Barta bounds for the even (0,0) level of charges 1 and 1 in a plane at R = 1.5

An electron in ℝ² has H = −½Δ − 1/r_A − 1/r_B in atomic units, with A and B fixed 1.5 apart. With ξ = (r_A+r_B)/1.5 and η = (r_B−r_A)/1.5, the even (0,0) state is f(ξ)g(η), where f has no node and g has no node. We enclose its energy E without any integral.

Bounds are rounded outwards (lower ones down, upper ones up). Gaps come from the printed bounds.

The atomic ψ = exp(−2r_A) has Hψ/ψ = −2 − 1/r_B, which has no floor. With both cusps, exp(−2r_A − 2r_B) has Hψ/ψ = −4 − 4cos θ, where AB subtends θ at the electron, so −8 ≤ E ≤ 0.

For E = −(8/9)p², 2r_Ar_B(H−E) acts on fg as the sum of
X = −(ξ²−1)∂² − ξ∂ + p²(ξ²−1) − 3ξ and Y = −(1−η²)∂² + η∂ + p²(1−η²).
X's lowest eigenvalue α and Y's lowest β grow with p and cancel at this level, so α + β ≥ 0 at some p proves E ≥ −(8/9)p². By Barta's inequality they lie within the ranges of Xf/f and Yg/g for positive trial functions.

From below, take p = 1.826, t = (ξ−1)/(ξ+1) in [0,1), and f = (ξ+1)^(0.322) e^(−1.826ξ)h(t). Then Xf/f has the term (3.652×0.822 − 3)ξ ≥ 0.001944, and the rest is −1.3369 + 0.0573t − [t(1−t)²h″ + (0.5 − 8.66t + 0.856t²)h′]/h. Put h = exp(∫v dt) with v = −0.007. That makes the rest
−1.3334 − 0.0034t + 0.0061t² − (5×10⁻⁵)t³,
whose turning and end values are −1.3334 at t = 0, −1.3339 at 0.28 and −1.3308 at 1. Adding the ξ term's 0.001944, α ≥ −1.332.
Put g = exp(∫v dη) with v = 1.938η − 0.855η³ + 0.258η⁵. Then Yg/g = 3.3343 − 3.3343η² − (1−η²)(1.938 + 1.1908η² − 2.0240η⁴ + 1.7310η⁶ − 0.4412η⁸ + 0.0666η¹⁰) + η(1.938η − 0.855η³ + 0.258η⁵)
= 1.3963 − 0.6491η² + 2.3598η⁴ − 3.4970η⁶ + 2.1722η⁸ − 0.5077η¹⁰ + 0.0666η¹²,
whose turning and end values are 1.3963 at η = 0, 1.3348 at ±0.50, 1.3464 at ±0.75, 1.3349 at ±0.95 and 1.3410 at ±1. So β ≥ 1.334, α + β ≥ 0.002, and E ≥ −(8/9)(1.826)² ≥ −2.964. Here and below, coefficients are shown rounded, but each step and value uses the exact ones.

From above, take p = 1.81, and f = (ξ+1)^(0.32) e^(−1.81ξ)h(t). Then Xf/f has the term (3.62×0.82 − 3)ξ ≤ −0.0316, and the rest is −1.3184 + 0.0576t − [t(1−t)²h″ + (0.5 − 8.6t + 0.86t²)h′]/h. Put h = exp(∫v dt) with v = −0.01. That makes the rest
−1.3134 − 0.0285t + 0.0088t² − 0.0001t³,
which runs from −1.3134 at t = 0 to −1.3332 at 1. Adding the ξ term's −0.0316, α ≤ −1.345.
Put g = exp(∫v dη) with v = 1.94η − 0.88η³ + 0.27η⁵. Then Yg/g = 3.2761 − 3.2761η² − (1−η²)(1.94 + 1.1236η² − 2.0644η⁴ + 1.822η⁶ − 0.4752η⁸ + 0.0729η¹⁰) + η(1.94η − 0.88η³ + 0.27η⁵)
= 1.3361 − 0.5197η² + 2.308η⁴ − 3.6164η⁶ + 2.2972η⁸ − 0.5481η¹⁰ + 0.0729η¹²,
whose turning and end values are 1.3361 at η = 0, 1.2985 at ±0.42, 1.3326 at ±0.78, 1.3238 at ±0.95 and 1.3300 at ±1. So β ≤ 1.337, α + β ≤ −0.008, and E ≤ −(8/9)(1.81)² ≤ −2.912.

At p = 1.826, α's floor −1.332 becomes −1.335 without the coefficient −0.007. At p = 1.826, β's floor 1.334 becomes −0.60 without the coefficient 1.938, 0.53 without the coefficient −0.855 and 1.08 without the coefficient 0.258. Without (ξ+1)^(0.322), Xf/f would fall like −1.174ξ and give no bound.

Tuning p and the polynomials in the two exponents, of the listed degrees in t and η, gives these bounds on E. It starts from a fit to the finite-difference results below. The slack is how far the floors lie under α and β at the true p.
degrees | lower | upper | gap/(−E) | slack under α, β | time
0, 0 | −8.01 | −1.69 | 214% | 0.003, 1 | 6 ms
0, 2 | −3.23 | −2.56 | 23% | 0.003, 0.2 | 60 ms
1, 4 | −3.01 | −2.88 | 4.4% | 3×10⁻⁵, 0.04 | 0.1 s
1, 6 | −2.960 | −2.936 | 0.81% | 3×10⁻⁵, 0.008 | 0.1 s
2, 8 | −2.9505 | −2.9466 | 0.13% | <10⁻⁶, 0.001 | 0.2 s
3, 12 | −2.948606 | −2.948505 | 0.0034% | <10⁻⁶, 4×10⁻⁵ | 0.2 s
4, 16 | −2.9485565 | −2.9485539 | 8.8×10⁻⁵% | <10⁻⁶, <10⁻⁶ | 0.2 s

Finite differences, uncertified, give E ≈ −2.94856 and α = −β ≈ −1.337. At degree 6, the best Yg/g touches its floor at ±0.50 (weight 0.32) and ±0.95 (weight 0.68), the weights being the Lagrange multipliers of the search for the highest floor. As a distribution these have ⟨η²⟩ = 0.69, against the true 0.68.